One electron on the bare nuclei of C₃H₈N₂ (SMILES CN/C=C\N)

The 13 nuclei of C₃H₈N₂ are fixed by this idealized Z-matrix, in bohr and degrees:
C1
N2 C1 2.75
C3 N2 2.6 C1 123
C4 C3 2.55 N2 126 C1 −165
N5 C4 2.6 C3 126 N2 −5
H6 C1 2.05 N2 111 C3 65
H7 C1 2.05 N2 111 C3 −55
H8 C1 2.05 N2 110 C3 −175
H9 N2 1.9 C1 114 H6 −75
H10 C3 2.05 N2 114 C1 15
H11 C4 2.05 C3 120 N2 180
H12 N5 1.9 C4 112 C3 −150
H13 N5 1.9 C4 111 C3 −25
One nonrelativistic electron in ℝ³ has H = −½Δ − Σ Zᵢ/rᵢ in atomic units. We enclose the deepest levels of this ion, C₃H₈N₂³⁹⁺.

Bounds are rounded outwards (lower ones down, upper ones up). Percentages come from the printed numbers.

Near a nucleus Z, the other 12 attract by Φ + U₁ + U₂ + …, where the multipole Uₗ has the angular mean square (Mₗrˡ)²/(2l+1), so M₁ is the field. Its 1s level should be near e = −Z²/2 − Φ. Distances are shown rounded, but all sums use them unrounded.
C1: Φ = 7/2.75 + 6/4.70 + 6/7.08 + 7/8.33 + 3×1/2.05 + 1/3.93 + 1/4.98 + 1/8.68 + 1/10.1 + 1/7.72 ≈ 7.773, so e ≈ −25.773. The fields, 0.93 from N2, 0.27 from C3, 0.24 from H6, 0.24 from H7 and 8 more, combine to M₁ = 1.26; M₂ = 0.313 and M₃ = 0.231.
N2: Φ = 6/2.75 + 6/2.6 + 6/4.59 + 7/5.61 + 2×1/3.98 + 1/3.95 + 1/1.9 + 1/3.91 + 1/6.41 + 1/7.34 + 1/5.03 ≈ 9.074, so e ≈ −33.574. The fields, 0.89 from C3, 0.79 from C1, 0.28 from C4, 0.28 from H9 and 8 more, combine to M₁ = 0.835; M₂ = 0.512 and M₃ = 0.247.
C3: Φ = 6/4.70 + 7/2.6 + 6/2.55 + 7/4.59 + 1/5.38 + 1/5.26 + 1/6.37 + 1/3.74 + 1/2.05 + 1/3.99 + 1/6.07 + 1/4.86 ≈ 9.756, so e ≈ −27.756. The fields, 1.0 from N2, 0.92 from C4, 0.33 from N5, 0.27 from C1 and 8 more, combine to M₁ = 1.04; M₂ = 0.627 and M₃ = 0.284.
C4: Φ = 6/7.08 + 7/4.59 + 6/2.55 + 7/2.6 + 1/7.64 + 1/7.78 + 1/8.53 + 1/4.87 + 1/3.99 + 1/2.05 + 1/3.75 + 1/3.73 ≈ 9.273, so e ≈ −27.273. The fields, 1.0 from N5, 0.92 from C3, 0.33 from N2, 0.24 from H11 and 8 more, combine to M₁ = 1.14; M₂ = 0.590 and M₃ = 0.287.
N5: Φ = 6/8.33 + 7/5.61 + 6/4.59 + 6/2.6 + 1/9.03 + 1/9.38 + 1/9.32 + 1/5.03 + 1/6.41 + 1/3.91 + 2×1/1.9 ≈ 7.572, so e ≈ −32.072. The fields, 0.89 from C4, 0.28 from C3, 0.28 from H12, 0.28 from H13 and 8 more, combine to M₁ = 1.33; M₂ = 0.375 and M₃ = 0.227.

Cutting space into disjoint balls and their exterior, with Neumann conditions, lowers every level. For a nucleus alone in a ball of radius d, the slopes of hydrogen's regular s and p solutions at Zd give floors, in units of Z²: N (d = 0.8) has its first two levels above −0.503×49 and −0.181×49; C (d = 0.9) has its first two levels above −0.504×36 and −0.183×36; H (d = 0.6) has no level under −2.557. In N2's ball the others attract by at most Σ Z/(distance − 0.8) ≈ 6/1.95 + 6/1.8 + 6/3.79 + 7/4.81 + 2×1/3.18 + 1/3.15 + 1/1.1 + 1/3.11 + 1/5.61 + 1/6.54 + 1/4.23, which rounds up to 12.2. The exterior's potential is harmonic, so it is lowest on some ball's surface. For each ball, here are that attraction, the floors under its first two levels, and the floor under the potential on its surface.
ball | others | first | second | surface
C1 | 10.9 | −29.1 | −17.5 | −17.6
N2 | 12.2 | −36.9 | −21.1 | −21.0
C3 | 13.9 | −32.1 | −20.5 | −20.6
C4 | 13.2 | −31.4 | −19.8 | −19.9
N5 | 10.1 | −34.8 | −19.0 | −18.9
H9 (the worst H) | 13.6 | −16.2 | – | −15.3
So at most 5 levels lie under ρ = −21.1, set by N2's second level, and the ground energy is at least −36.9, against −800 for the united atom.

With that count, Temple's lower bound lies about σ²/(−21.1 − e) under the energy of a trial function with variance σ². A plain 1s has σ² ≈ M₁²/Z² + 9M₂²/2Z⁴ + 45M₃²/Z⁶. The factor 1 + Σ Uₗ(1/(lZ²) + r/((l+1)Z)), over l ≤ L, cancels those multipoles and gains about 9M₁²/4Z⁴ + 15M₂²/2Z⁶ + 525M₃²/8Z⁸.
C1: σ² ≈ 1.26²/36 + 0.313²/288 + 0.231²/1037 ≈ 0.044, and with every remainder bounded it is at most 0.046, costing 0.046/4.67 = 0.0099. Polarizing gains 0.0028 + 1.6×10⁻⁵ + 2.1×10⁻⁶, and leaves σ² ≤ 0.00071, 0.00017, 9.2×10⁻⁵ for L = 1, 2, 3.
N2: σ² ≈ 0.835²/49 + 0.512²/534 + 0.247²/2614 ≈ 0.015, and with every remainder bounded it is at most 0.015, costing 0.015/12.5 = 0.0012. Polarizing gains 0.00065 + 1.7×10⁻⁵ + 6.9×10⁻⁷, and leaves σ² ≤ 0.00055, 3.5×10⁻⁵, 6.3×10⁻⁶ for L = 1, 2, 3.
C3: σ² ≈ 1.04²/36 + 0.627²/288 + 0.284²/1037 ≈ 0.031, and with every remainder bounded it is at most 0.032, costing 0.032/6.66 = 0.0048. Polarizing gains 0.0019 + 6.3×10⁻⁵ + 3.2×10⁻⁶, and leaves σ² ≤ 0.0016, 0.00016, 4.7×10⁻⁵ for L = 1, 2, 3.
C4: σ² ≈ 1.14²/36 + 0.590²/288 + 0.287²/1037 ≈ 0.037, and with every remainder bounded it is at most 0.038, costing 0.038/6.17 = 0.0062. Polarizing gains 0.0023 + 5.6×10⁻⁵ + 3.2×10⁻⁶, and leaves σ² ≤ 0.0015, 0.00017, 6.0×10⁻⁵ for L = 1, 2, 3.
N5: σ² ≈ 1.33²/49 + 0.375²/534 + 0.227²/2614 ≈ 0.036, and with every remainder bounded it is at most 0.037, costing 0.037/11.0 = 0.0034. Polarizing gains 0.0017 + 9.0×10⁻⁶ + 5.9×10⁻⁷, and leaves σ² ≤ 0.00040, 5.3×10⁻⁵, 2.8×10⁻⁵ for L = 1, 2, 3.

Lehmann's method treats the 5 functions together: if (H−λ)(H−ρ) is negative on the span of m of them, m levels lie between λ and ρ. Terms between sites are bounded by Cauchy–Schwarz. This and Ritz's upper bounds take 0.6 s of interval arithmetic. The table has each level's enclosure without polarization, its widths before rounding as L grows, and the best enclosure.
level | near | L=0 | widths at L=1, 2, 3 | best | width/Φ
1 | N2 | [−33.5753, −33.5740] | 4×10⁻⁵, 3×10⁻⁶, 5×10⁻⁷ | [−33.5747559, −33.5747553] | 7×10⁻⁶%
2 | N5 | [−32.0751, −32.0717] | 4×10⁻⁵, 5×10⁻⁶, 2×10⁻⁶ | [−32.073429, −32.073425] | 5×10⁻⁵%
3 | C3 | [−27.7612, −27.7564] | 0.0002, 3×10⁻⁵, 1×10⁻⁵ | [−27.758360, −27.758349] | 0.0001%
4 | C4 | [−27.2797, −27.2734] | 0.0002, 3×10⁻⁵, 1×10⁻⁵ | [−27.27581, −27.27579] | 0.0002%
5 | C1 | [−25.7824, −25.7727] | 0.0002, 3×10⁻⁵, 2×10⁻⁵ | [−25.77557, −25.77554] | 0.0004%

The N levels spread over at least 1.50, from N2 up to N5. The C levels spread over at least 1.98, from C3 up to C1. To more digits C1's e is in [−25.7727496, −25.7727495], so level 5 lies between 0.00279 and 0.00283 below it. The balls' −36.9 was 9.9% too low.